Certified correlations of the spin-½ compass sawtooth chain

Each cell n ∈ ℤ has spins aₙ and bₙ of length ½ (ħ = 1), and

H = Σₙ [aˣₙbˣₙ + bˣₙaˣₙ₊₁ + 0.5 aᶻₙaᶻₙ₊₁].

Bound the mean of O = aᶻₙaᶻₙ₊₁, averaged over n, in every ground state, and then other correlations.

Bounds are rounded outwards (lower ones down, upper ones up). Widths come from the printed bounds.

The spectrum of O runs from −0.25 to 0.25. A matrix-product state of bond dimension χ = 4 has energy at most U = −0.50784 per cell. A ground state of H is a trial state for H + tΣₙO, so if that operator's energy is at least L(t), then t⟨O⟩ ≥ L(t) − U.

For t = 0.25, that operator is the sum of the translates of

K = (1/6) aˣ₁bˣ₁ + (5/6) aˣ₂bˣ₂ + (5/6) bˣ₁aˣ₂ + (1/6) bˣ₂aˣ₃ + 0.375 aᶻ₁aᶻ₂ + 0.375 aᶻ₂aᶻ₃.

The sectors of K begin at −25/48 ≈ −0.521 for even parity under Π(−1)^(s − m) and −25/48 ≈ −0.521 for odd. So ⟨O⟩ ≥ (−25/48 + 0.50784)/0.25 ≥ −0.052.

For t = −0.25, take

K = aˣ₁bˣ₁ + bˣ₁aˣ₂ + 0.25 aᶻ₁aᶻ₂.

The sectors of K begin at −√65/16 ≈ −0.504 for even parity and −√65/16 ≈ −0.504 for odd. So ⟨O⟩ ≤ (−0.504 + 0.50784)/(−0.25) ≤ −0.015.

Averaged over translations, any state's density matrix on the consecutive sites a₁, b₁, a₂, b₂, a₃, b₃, a₄, b₄ (written a₁…b₄) has equal marginals on its first and last six spins. Minimizing the energy over all such matrices, at round values of t picked with hindsight from the optimization below, gives:

t | L(t) | ⟨O⟩
−0.1 | −0.50508 | ≤ −0.0276
−0.05 | −0.50645 | ≤ −0.0278
−0.02 | −0.507354 | ≤ −0.0243
0.02 | −0.508661 | ≥ −0.0411
0.05 | −0.50972 | ≥ −0.0376
0.1 | −0.51163 | ≥ −0.0379

With t optimized for each side, and shown rounded, the interval closes as follows. Each row rests on separate certificates, which are not printed. Widths are fractions of the operator's spectral range.

best cluster tried of each length, by L(0) | L(0) | best t (lower, upper) | ⟨O⟩ | width | time
a₁b₁a₂ | −0.5154 | 0.38, −0.35 | −0.102 to −0.018 | 17% | 0.03 s
a₁…b₂ | −0.5154 | 0.38, −0.35 | −0.102 to −0.018 | 17% | 0.03 s
a₁…a₃ | −0.50880 | 0.14, −0.15 | −0.051 to −0.024 | 5.4% | 0.05 s
a₁…b₃ | −0.50880 | 0.14, −0.15 | −0.051 to −0.024 | 5.4% | 0.07 s
a₁…a₄ | −0.50800 | 0.064, −0.066 | −0.0374 to −0.0280 | 1.9% | 0.3 s
a₁…b₄ | −0.50800 | 0.064, −0.066 | −0.0374 to −0.0280 | 1.9% | 3 s

Without any U, a₁…b₄ allows −0.25 to 0.25; with U = −0.49999 (χ = 1), −0.068 to 0.001.

The same method bounds other means. The last two columns, from the density matrix that gives L(0) and from the trial state, are uncertified.

operator | spectral range | proved on a₁…b₄ | width | at L(0) | trial state
aˣₙbˣₙ | 0.5 | −0.2470 to −0.2445 | 0.50% | −0.2458 | −0.2460
aᶻₙaᶻₙ₊₁ | 0.5 | −0.0374 to −0.0280 | 1.9% | −0.0327 | −0.0315
aᶻₙbᶻₙ | 0.5 | −0.007 to 0.007 | 2.8% | 0.000 | 0.000
aʸₙbʸₙ | 0.5 | −0.007 to 0.007 | 2.8% | 0.000 | 0.000
aˣₙaˣₙ₊₁ | 0.5 | 0.2444 to 0.2469 | 0.50% | 0.2457 | 0.2460
aʸₙaʸₙ₊₁ | 0.5 | 0.0265 to 0.0349 | 1.7% | 0.0307 | 0.0305
bˣₙbˣₙ₊₁ | 0.5 | 0.24980 to 0.25 | 0.040% | 0.25000 | 0.25000
aˣₙaˣₙ₊₂ | 0.5 | 0.2396 to 0.2441 | 0.90% | 0.2420 | 0.2422
aᶻₙaᶻₙ₊₂ | 0.5 | 0.004 to 0.019 | 3.0% | 0.012 | 0.006

The signs of ⟨aᶻₙbᶻₙ⟩ and ⟨aʸₙbʸₙ⟩ stay open.